Weighted cluster bounds for the Kondo lattice model on a two-dimensional net with 8-rings and three sites per cell at n = 1

Spin-½ electrons move on an infinite two-dimensional lattice with sites A, B and C in each cell. Each site i also has a localized spin ½, labelled i′. Each cell's bonds, with the far end's cell offset in brackets, are of three types:
  α: A–B, C–A(0,1)
  β: B–C
  γ: A–A(1,1)
Coordination numbers are 4 for A, and 2 for B and C.

  H = −Σ_bonds t T_ij + Σ_sites J_K S_i·S_i′,

with T_ij = Σ_σ (c†_iσ c_jσ + h.c.) and S_i the spin at i. Here t = 1 and J_K = 4. There is n = 1 electron per site, and e is the ground-state energy per site. How well do clusters of 2 to 5 sites, and stars, bound e from below?

Bounds are rounded outwards (lower ones down, upper ones up), and levels are rounded down unless marked “about”. Gaps and percentages come from the printed numbers.

Single bonds. Sharing each site's terms equally among its bonds writes H as a sum of two-site operators h.
  α, 2 per cell (1 = A, 2 = B): h = −T_12 + S_1·S_1′ + 2 S_2·S_2′. With N = 0 to 4 electrons the lowest levels are 0, −2.0347, −2.7711, −2.0347 and 0.
  β, 1 per cell (1 = B, 2 = C): h = −T_12 + 2(S_1·S_1′ + S_2·S_2′). The levels are 0, −0.5 − √3 ≥ −2.2321, −0.5 − 0.5√33 ≥ −3.3723, −0.5 − √3 ≥ −2.2321 and 0.
  γ, 1 per cell (1 = A, 2 = A): h = −T_12 + (S_1·S_1′ + S_2·S_2′). The levels are 0, −0.25 − 0.5√7 ≥ −1.5729, −2.3074, −0.25 − 0.5√7 ≥ −1.5729 and 0.
The minima add, so e ≥ [2 × (−2.7711) − 3.3723 − 2.3074]/3 ≥ −3.7407.

Stars. Give each site its own terms and half of each of its bonds. Its neighbours then enter through a single orbital 2, with hopping ½√(Σt²).
  A: Σt² = 4 × 1², so h = −T_12 + 4 S_1·S_1′, with lowest levels 0, −1.5 − 0.5√13 ≥ −3.3028, −0.5 − 0.5√33 ≥ −3.3723, −1.5 − 0.5√13 ≥ −3.3028 and 0 for N = 0 to 4.
  B and C: Σt² = 2 × 1², so h = −√0.5 T_12 + 4 S_1·S_1′, with lowest levels 0, −1.5 − 0.5√11 ≥ −3.1584, −3.1775, −1.5 − 0.5√11 ≥ −3.1584 and 0 for N = 0 to 4.
So e ≥ [−3.3723 + 2 × (−3.1775)]/3 ≥ −3.2425.

Upper bounds come from trial states. Uncorrelated sites, filled at random so as to minimize just the on-site terms, have energy −3. A Fermi sea among frozen local spins (hardly any net spin) gives e ≤ −1.8086. Separate strips holding 7/8 of the bonds, in matrix-product states of bond dimension 120, give e ≤ −3.1986. A gap is the distance from a lower bound to −3.1986, relative to the energy −3 + 3.1986 = 0.1986 gained over the uncorrelated sites.

Anderson's clusters. Averaging a ground state over the lattice's symmetries keeps its energy and gives equivalent terms equal means. The equivalent sites are B ~ C. So if a cluster operator h has the same total coefficient, for each type of term, as one cell of H, then 3e = ⟨h⟩, which is at least the lowest level λ of h over all sectors of particle number and Sᶻ. Particle–hole symmetry makes a chemical potential unnecessary. A cluster's means refer to the lowest state of h, or to a mixture if there are several. Several clusters (I, II, …) may share h, and then their λ add. In equal sharing, each of them counts once for every symmetric copy that it has per cell. The table gives the lower bound on e when each total is shared equally, and when the shares are optimized. Sites are named by position, so B10 is site B of cell (1,0).
row | sites | shape | bonds | largest sector | equal weights | optimized | gap | seconds
(a) | A00 B00 C00; A00 B00 A11 | path; path | 1α 1β; 1α 1γ | 56 | −3.5023 | −3.3477 | 75% | 0.1
(b) | A00 B00 C00 A11 | path | 1α 1β 1γ | 346 | −3.5051 | −3.3385 | 70% | 0.2
(c) | A00 B00 C00 A11 B11 | path | 2α 1β 1γ | 2252 | −3.4077 | −3.3330 | 68% | 3
(d) | A00 B00 C00 A01 A11 | path | 2α 1β 1γ | 2252 | −3.4251 | −3.3367 | 70% | 4
With equal weights (b) loses to some smaller cluster. Optimized, (a) with 3 sites beats every equal-weight row. No row reaches the star bound.

Number the sites as listed, from 1. Row (a) has bonds α 12, β 23 in I and α 12, γ 13 in II. Its optimized weights round to
  h on I = −1.29 T_12 − T_23 + 7.66 S_2·S_2′ + 0.09 S_3·S_3′.
  h on II = −0.71 T_12 − T_13 + 4 S_1·S_1′ + 0.25 S_2·S_2′.
With 0, 1, 2, … electrons the lowest levels are about 0.00, −6.18, −6.287, −6.306, −6.287, −6.18, 0.00 on I; 0.00, −3.44, −3.68, −3.737, −3.68, −3.44, 0.00 on II. The proved minima give e ≥ [−6.3061 − 3.7370]/3 = −3.3477.

Row (b) has bonds α 12, β 23, γ 14. In its certificate, h is the sum over rows of the coefficient times the average of the operators.
operators | equal share | mean at equal shares (uncertified) | optimized coefficient, rounded
S_i·S_i′ on A, total 4:
  S_1·S_1′ | 1/2 | −0.49 | 3.99
  S_4·S_4′ | 1/2 | −0.67 | 0.01
S_i·S_i′ on B and C, total 8:
  S_2·S_2′ | 1/2 | −0.55 | 7.95
  S_3·S_3′ | 1/2 | −0.73 | 0.05
The terms that leave no choice add −2 T_12 − T_23 − T_14.
The levels are about 0.00, −6.79, −9.89, −9.968, −10.015, −9.968, −9.89, −6.79, 0.00. The proved minimum gives e ≥ −10.0154/3 ≥ −3.3385. Equal weights let ⟨S_2·S_2′⟩ exceed ⟨S_3·S_3′⟩ by 0.18, and the optimum brings both to about −0.68.

Reweighting (b) gains 0.1666, or 54% of its gap at equal weights.

The gap 0.1399 of (b) splits among the terms of H by the difference of their uncertified means:
term | coefficient per site | mean in the bound | in the best trial state | part of the gap
T_ij on α bonds | −2/3 | 0.4908 | 0.3454 | 0.0969
T_ij on β bonds | −1/3 | 0.3642 | 0.3487 | 0.0052
T_ij on γ bonds | −1/3 | 0.8014 | 0.1711 | 0.2101
S_i·S_i′ on A | 4/3 | −0.6003 | −0.6848 | −0.1127
S_i·S_i′ on B and C | 8/3 | −0.6834 | −0.7058 | −0.0597
These approximate parts add up to 0.1398.

Result: −3.2425 ≤ e ≤ −3.1986, a gap of 22%. The lower bound comes from the stars, as worked above.